Consistent marginals for the spin-1 XXZ chain with single-ion anisotropy and rhombic anisotropy

Each site n ∈ ℤ has a spin Sₙ of length 1 (ħ = 1), and

H = Σₙ [SˣₙSˣₙ₊₁ + SʸₙSʸₙ₊₁ + 1.5 SᶻₙSᶻₙ₊₁ + 2 (Sᶻₙ)² − 0.5 [(Sˣₙ)² − (Sʸₙ)²]].

Bound the ground-state energy per site, e, by requiring a cluster's density matrix to look translation invariant.

Gaps and percentages come from the printed, rounded numbers, unless stated otherwise.

On S₁S₂S₃, sharing each term equally among its copies gives

K = (1/2) (Sˣ₁Sˣ₂ + Sʸ₁Sʸ₂ + Sˣ₂Sˣ₃ + Sʸ₂Sʸ₃) + (3/4) (Sᶻ₁Sᶻ₂ + Sᶻ₂Sᶻ₃) + (2/3) [(Sᶻ₁)² + (Sᶻ₂)² + (Sᶻ₃)²] − (1/6) [(Sˣ₁)² − (Sʸ₁)² + (Sˣ₂)² − (Sʸ₂)² + (Sˣ₃)² − (Sʸ₃)²],

whose translates add up to H. The sectors of K begin at −0.598 for even parity of the number of steps down from all spins up and −0.861204 for odd. So e ≥ −0.8613 (bounds are verified and rounded outwards). Averaged over translations, the true state has the same reduced density matrix (marginal) on S₁S₂ and S₂S₃, and minimizing ⟨K⟩ under that condition raises the bound to −0.7638. To see what matters, each row below requires one more operator to have the same mean on all its copies in the cluster. Each was picked for its gain and simplicity, from up to 13 tried at that step.

operator | copies' means in the previous optimal density matrix | e ≥ | part of the full gain so far
(Sᶻₙ)² | 0.25, 0.41, 0.25 | −0.7759 | 88%
(Sˣₙ)² − (Sʸₙ)² | 0.164, 0.100, 0.164 | −0.7638 | 100%

The multipliers of these conditions add terms that cancel between translates. Rounded, they give the certificate

K′ = 0.5 (Sˣ₁Sˣ₂ + Sʸ₁Sʸ₂) + 0.5 (Sˣ₂Sˣ₃ + Sʸ₂Sʸ₃) + 0.75 Sᶻ₁Sᶻ₂ + 0.75 Sᶻ₂Sᶻ₃ + 0.1 (Sᶻ₁)² + 1.8 (Sᶻ₂)² + 0.1 (Sᶻ₃)² − 0.5 [(Sˣ₂)² − (Sʸ₂)²].

The sectors of K′ begin at −0.701 for even parity and −0.7640 for odd. So e ≥ −0.7640. The last row's −0.7638 uses the multipliers before rounding, in a separate certificate.

On S₁…S₄, equal shares give −0.7918, and equal marginals on S₁S₂S₃ and S₂S₃S₄ give −0.7063.

operator | copies' means in the previous optimal density matrix | e ≥ | part of the full gain so far | lost if only this row is dropped (from unrounded values)
(Sˣₙ)²(Sˣₙ₊₁)² | 0.861, 0.797, 0.861 | −0.7405 | 60% | under 0.1%
(Sᶻₙ)² | 0.28, 0.36, 0.36, 0.28 | −0.7242 | 79% | 27%
SˣₙSˣₙ₊₁ + SʸₙSʸₙ₊₁ | −1.13, −0.95, −1.13 | −0.7086 | 97% | 17%
(Sˣₙ)² − (Sʸₙ)² | 0.144, 0.124, 0.124, 0.144 | −0.7063 | 100% | 3%

Rounded, the multipliers of these conditions give

K″ = 0.2 (Sˣ₁Sˣ₂ + Sʸ₁Sʸ₂) + 0.6 (Sˣ₂Sˣ₃ + Sʸ₂Sʸ₃) + 0.2 (Sˣ₃Sˣ₄ + Sʸ₃Sʸ₄) + 0.5 Sᶻ₁Sᶻ₂ + 0.5 Sᶻ₂Sᶻ₃ + 0.5 Sᶻ₃Sᶻ₄ + 0.1 (Sᶻ₁)² + 0.9 (Sᶻ₂)² + 0.9 (Sᶻ₃)² + 0.1 (Sᶻ₄)² − 0.3 [(Sˣ₂)² − (Sʸ₂)²] − 0.2 [(Sˣ₃)² − (Sʸ₃)²] + 0.1 (Sˣ₁)²(Sˣ₂)² − 0.1 (Sˣ₂)²(Sˣ₃)².

The sectors of K″ begin at −0.70731 for even parity and −0.642 for odd. So e ≥ −0.7074. The last row's −0.7063 uses the multipliers before rounding, in a separate certificate.

Matrix-product states of bond dimension χ give e ≤ −0.597 (χ = 2), −0.629 (χ = 4) and −0.630 (χ = 8 to 32). The best product state found has −0.391, so the correlation energy is about 0.239. The table's three lower bounds impose no condition, equal means for the terms of H, and equal marginals. The gap from the third to −0.630 is given relative to the correlation energy.

cluster | states | no condition | terms of H | marginals | gap | time
S₁S₂ | 9 | −1.209 | −1.209 | −1.209 | 242% | 0.4 s
S₁S₂S₃ | 27 | −0.8613 | −0.7638 | −0.7638 | 56% | 0.04 s
S₁…S₄ | 81 | −0.7918 | −0.7063 | −0.7063 | 32% | 0.08 s
S₁…S₅ | 243 | −0.749 | −0.670 | −0.670 | 17% | 2 s

Hence −0.670 ≤ e ≤ −0.630. The lower bound comes from the marginals on S₁…S₅, by a separate certificate that is not printed. On S₁…S₅, operators outside H add nothing to the digits of −0.670.

uncertified mean | optimum on 3 spins | on 5 | trial state
SˣₙSˣₙ₊₁ + SʸₙSʸₙ₊₁ | −1.119 | −1.035 | −1.012
SᶻₙSᶻₙ₊₁ | −0.149 | −0.146 | −0.135
(Sᶻₙ)² | 0.316 | 0.327 | 0.337
(Sˣₙ)² − (Sʸₙ)² | 0.106 | 0.139 | 0.183

The optimum has entropy under 0.01 bits on S₁S₂S₃ but 1.19 on S₁S₂, a drop that no translation-invariant state can have. On S₁…S₅ the drop is 1.2 bits.

With coefficient g on O = (Sˣₙ)² − (Sʸₙ)², equal marginals within S₁…S₄ and freshly optimized trial states with χ ≤ 16 give:

g | e ≥ | e ≤ | product state | gap | ⟨O⟩ at the optimum | in the trial state
−0.25 | −0.683 | −0.598 | −0.316 | 30% | 0.064 | 0.076
−0.5 | −0.7063 | −0.630 | −0.391 | 32% | 0.128 | 0.183
−0.75 | −0.747 | −0.685 | −0.473 | 29% | 0.192 | 0.252
−1 | −0.803 | −0.755 | −0.563 | 25% | 0.255 | 0.307
−1.5 | −0.960 | −0.932 | −0.766 | 17% | 0.370 | 0.396